Lowest energy at 6 flux quanta per cell in a hexagonal lattice with plane group p3m1

A spinless charge in the infinite plane has H = (−i∇ − A)² + V, with

V = 0.2 C₁ − 0.1 C₂
C₁ = cos x + cos y + cos(x − y)
C₂ = sin 2x − sin 2y − sin(2x − 2y)

The coordinates are the phases bᵢ·r of the cell's reciprocal basis, so ∇² = ∂x² + ∂x∂y + ∂y², with energies in units of ħ²b₁²/2m. Reciprocal vectors G = (h, j) have integer entries, and |G|² = h² + hj + j². Lengths are in units of 1/b₁. The field B = curl A is uniform, and B times the cell's area is 2π × 6. Bound the bottom E₀ of the spectrum.

Bounds are rounded outwards (lower ones down, upper ones up) unless marked ≈, and the factors exp(−X/2) and √(1 − exp(−X)) below are rounded up. Percentages come from the printed numbers.

The cell's area is 4π²/√0.75, so B ≈ 0.8269933, and without V the Landau levels are (2n + 1)B. Term by term V ≥ −(0.2×3 + 0.1×3) = −0.9, and subdividing the cell proves V ≥ v = −0.56. Hence E₀ ≥ B + v ≥ 0.266. By the diamagnetic inequality, E₀ is also at least its value with no field, which plane waves put above −0.053. To mix the two, let K = (−i∇ − A)² ≥ B and write H = 0.8K + (0.2K + V). The bracket is at least the bottom of −0.2∇² + V, which plane waves put above −0.161. So E₀ ≥ 0.8B − 0.161 ≥ 0.500, better than either.

Let P project on the lowest Landau level. It turns a wave exp(iG·r) into exp(−X/2) times a unitary, with X = |G|²/2B. These are the waves of V and V²:

wave | G² | sum of coefficients' sizes ≤ | X | exp(−X/2) ≤
C₁ | 1 | 3 | 0.6046 | 0.740
C₂ | 4 | 3 | 2.42 | 0.299
C₃ = sin x − sin y − sin(x − y) | 1 | 3 | 0.6046 | 0.740
C₄ = cos(2x − y) + cos(x − 2y) + cos(x + y) | 3 | 3 | 1.814 | 0.404
C₅ = cos 2x + cos 2y + cos(2x − 2y) | 4 | 3 | 2.42 | 0.299
C₆ = sin(3x − 2y) − sin(3x − y) + sin(2x − 3y) − sin(2x + y) − sin(x − 3y) + sin(x + 2y) | 7 | 6 | 4.23 | 0.121
C₇ = sin 3x − sin 3y − sin(3x − 3y) | 9 | 3 | 5.44 | 0.066
C₈ = cos(4x − 2y) + cos(2x − 4y) + cos(2x + 2y) | 12 | 3 | 7.26 | 0.027
C₉ = cos 4x + cos 4y + cos(4x − 4y) | 16 | 3 | 9.67 | 0.008

So ‖PVP‖ ≤ 0.6×0.74 + 0.3×0.299 = 0.5337. Each wave leaks out of the level with amplitude √(1 − exp(−X)), so the squared coupling to higher levels is at most (0.6×0.674 + 0.3×0.955)² ≤ 0.478. It's also at most ‖PV²P‖, and
V² = 0.075 + 0.04 C₁ − 0.02 C₃ + 0.04 C₄ + 0.01 C₅ + 0.02 C₆ − 0.02 C₇ + 0.01 C₈ − 0.005 C₉
makes that at most 0.075 + 0.12×0.74 + 0.06×0.74 + 0.12×0.404 + 0.03×0.299 + 0.12×0.121 + 0.06×0.066 + 0.03×0.027 + 0.015×0.008 ≤ 0.286. The two blocks of H are at least B − 0.5337 ≥ 0.2932 and 3B + v ≥ 1.9209. The 2×2 matrix with that diagonal and squared coupling 0.286 gives E₀ ≥ 0.133, which is no improvement. From above, the level's Gaussian state damps each wave by exp(−X). Centred at (4/3, 2/3)π, where C₁ ≈ −1.50 and C₂ ≈ 2.60, it gives E₀ ≤ 0.640.

The unitaries for (1, 0) and (0, 1) commute up to exp(±2πi × 1/6), so they reduce to 6×6 clock and shift matrices, times phases exp(iθ₁) and exp(iθ₂). Now let P keep N levels. At each θ, Ritz's method gives an upper bound. Any E < (2N + 1)B + v is a lower one if no eigenvalue falls below it on subtracting [PV²P − (PVP)²]/[(2N + 1)B + v − E] (Schur). The best state's energy is stationary in θ, so a grid of half-spacing δ misses it by at most ½Σ|V(G)|(|h| + |j|)²δ² ≈ 1.80δ², an allowance that the lower bounds include.

N | (2N + 1)B + v | E₀ ≥ | E₀ ≤ | width/(B − E₀) | allowance for θ | time
1 | 1.92 | 0.584 | 0.610 | 11% | 0.00017 | 0.5 s
2 | 3.57 | 0.5958 | 0.6040 | 3.6% | 0.00017 | 0.6 s
4 | 6.88 | 0.59848 | 0.59939 | 0.40% | 1.9×10⁻⁵ | 1.0 s
8 | 13.50 | 0.598633 | 0.598655 | 0.0096% | 1.9×10⁻⁵ | 2.3 s

So 0.598633 ≤ E₀ ≤ 0.598655, and the lattice lowers the energy by between 0.228338 and 0.228361. The lowest level's upper bound alone finds 95% of the proved 0.228338. At other fields:

flux quanta | B | E₀ | B − E₀
0 | 0 | [−0.053, −0.052] | [0.052, 0.053]
3 | 0.4135 | [0.239, 0.241] | [0.172, 0.175]
6 | 0.8269933 | [0.598633, 0.598655] | [0.228338, 0.228361]
12 | 1.65399 | [1.338, 1.339] | [0.314, 0.316]